Jaynes–Cummings–Hubbard model on the ruby lattice at filling 1/2

Each site of the infinite ruby lattice (the 3.4.6.4 tiling) holds any number of photons a, and one two-level atom with lowering operator σ, so that n = a†a + σ†σ counts excitations. A site has 2 hexagon bonds and 2 triangle bonds.
H = −Σ_hexagon K_ij − 3 Σ_triangle K_ij + Σ u_i, with K_ij = a_i†a_j + h.c. and u = −100(a†σ + σ†a).
Bound e, the lowest energy per site at mean density ⟨n⟩ = 1/2.

Bounds and percentage ranges are rounded outwards (lower ends down, upper ends up). Gaps and other percentages come from the printed numbers.

Anderson's bound writes H as a sum of overlapping cluster Hamiltonians h, each at least its lowest level. A chemical potential handles the density: replacing u by v = u + 100n shifts e by 50. Each h conserves N = Σ n, so small N can be diagonalized (levels at or near the minimum are rounded down, to certified floors). For the tail of large N, h is bounded by a sum of one-site floors, since ±K_ij ≤ n_i + n_j, and a tangent to the lower polariton, −100√n, gives u ≥ −56 − (625/14)n.
A hexagon bond has h = −K₁₂ + (1/8)(v₁ + v₂). On |σ, σ⟩, |a, σ⟩, |a, a⟩, |aσ, 0⟩, |a², 0⟩ (symmetrized) it is [25, −(25/2)√2, 0, 0, 0; −(25/2)√2, 25, −(25/2)√2, −1, 0; 0, −(25/2)√2, 25, 0, −2; 0, −1, 0, 25, −(25/2)√2; 0, 0, −2, −(25/2)√2, 25]. For N = 0…2 the lowest levels are 0, −0.51, −0.196. For whole n the floor is (663/112)n − 7 ≥ 5n − 7 on each end, so h ≥ 5N − 14, which is at least 1 from N = 3 on.
A triangle bond has 3 times the h of a hexagon bond.
So e ≥ −50 − 0.51 − 1.53 ≥ −52.040.

Trial states bound e from above. The best Gutzwiller product of one-site states that was found has probabilities P(0), P(1), … ≈ 0.502, 0.496, 0.002, <0.001, … with |⟨a⟩| = 0.39 and |⟨σ⟩| = 0.36. From its unrounded amplitudes, on-site energy −49.8727 and hopping −1.2461 give e ≤ −51.118. Products of clusters of 2 sites, holding 1/6 of the hexagon bonds and 1/3 of the triangle bonds, give −51.156. Those of 3 sites, holding all the triangle bonds, give −51.270.

In the table, a cluster's bonds first have equal weights within a class, each with its share of its ends. Then each u, n and bond gets its own weight. The chemical potential is optimized for every entry. Sectors up to the listed N (lower for a row's smaller clusters) are certified one by one, on symmetric states, which hold the lowest level by Perron–Frobenius. A star is all the bonds at one site. A star's rim is the bonds among its tips. An asterisk means that the tail's floor is reached, so a higher N could do better. Gaps from the reweighted bounds to −51.270 are relative to T = 1.39, the size of the hopping energy in the cluster product.
clusters | sites | N ≤ | states in the largest sector | e ≥ (equal) | e ≥ (reweighted) | gap | seconds
bonds | 2, 2 | 18 | 37 | −52.040 | −52.040 | 55% | 0.1
pairs of adjacent bonds of one class | 3, 3 | 5 | 56 | −51.537 | −51.536 | 19% | 0.5
triangles + hexagon bonds | 3, 2 | 5 | 22 | −51.620 | −51.615 | 25% | 0.1
4-rings | 4 | 6 | 161 | −51.653 | −51.653 | 28% | 0.08
stars | 5 | 15 | 19592 | −54.324* | −51.413 | 10% | 6
stars with their rims | 5 | 15 | 19592 | −54.324* | −51.397 | 9.1% | 5

For the stars with their rims, leaving the weights of n, of u or of the bonds unoptimized gives −52.057, −51.679 or −51.406. With all weights free, also making equivalent sites agree on every P(n) up to n = 4 adds nothing visible. Thus −51.397 ≤ e ≤ −51.270, and the Gutzwiller bound is too high by 10% to 21% of T.

With the hopping scaled by s, using reweighted pairs of adjacent bonds of one class:
s | e ≥ | Gutzwiller e ≤
1/4 | −50.362 | −50.257
1/2 | −50.738 | −50.528
3/4 | −51.130 | −50.815
5/4 | −51.957 | −51.438
3/2 | −52.391 | −51.776
2 | −53.299 | −52.505
As e is concave in s, the true hopping energy at s = 1 is at least (−53.299 + 51.27)/1 = −2.029 and at most (−51.27 + 50.362)/0.75 < −1.210.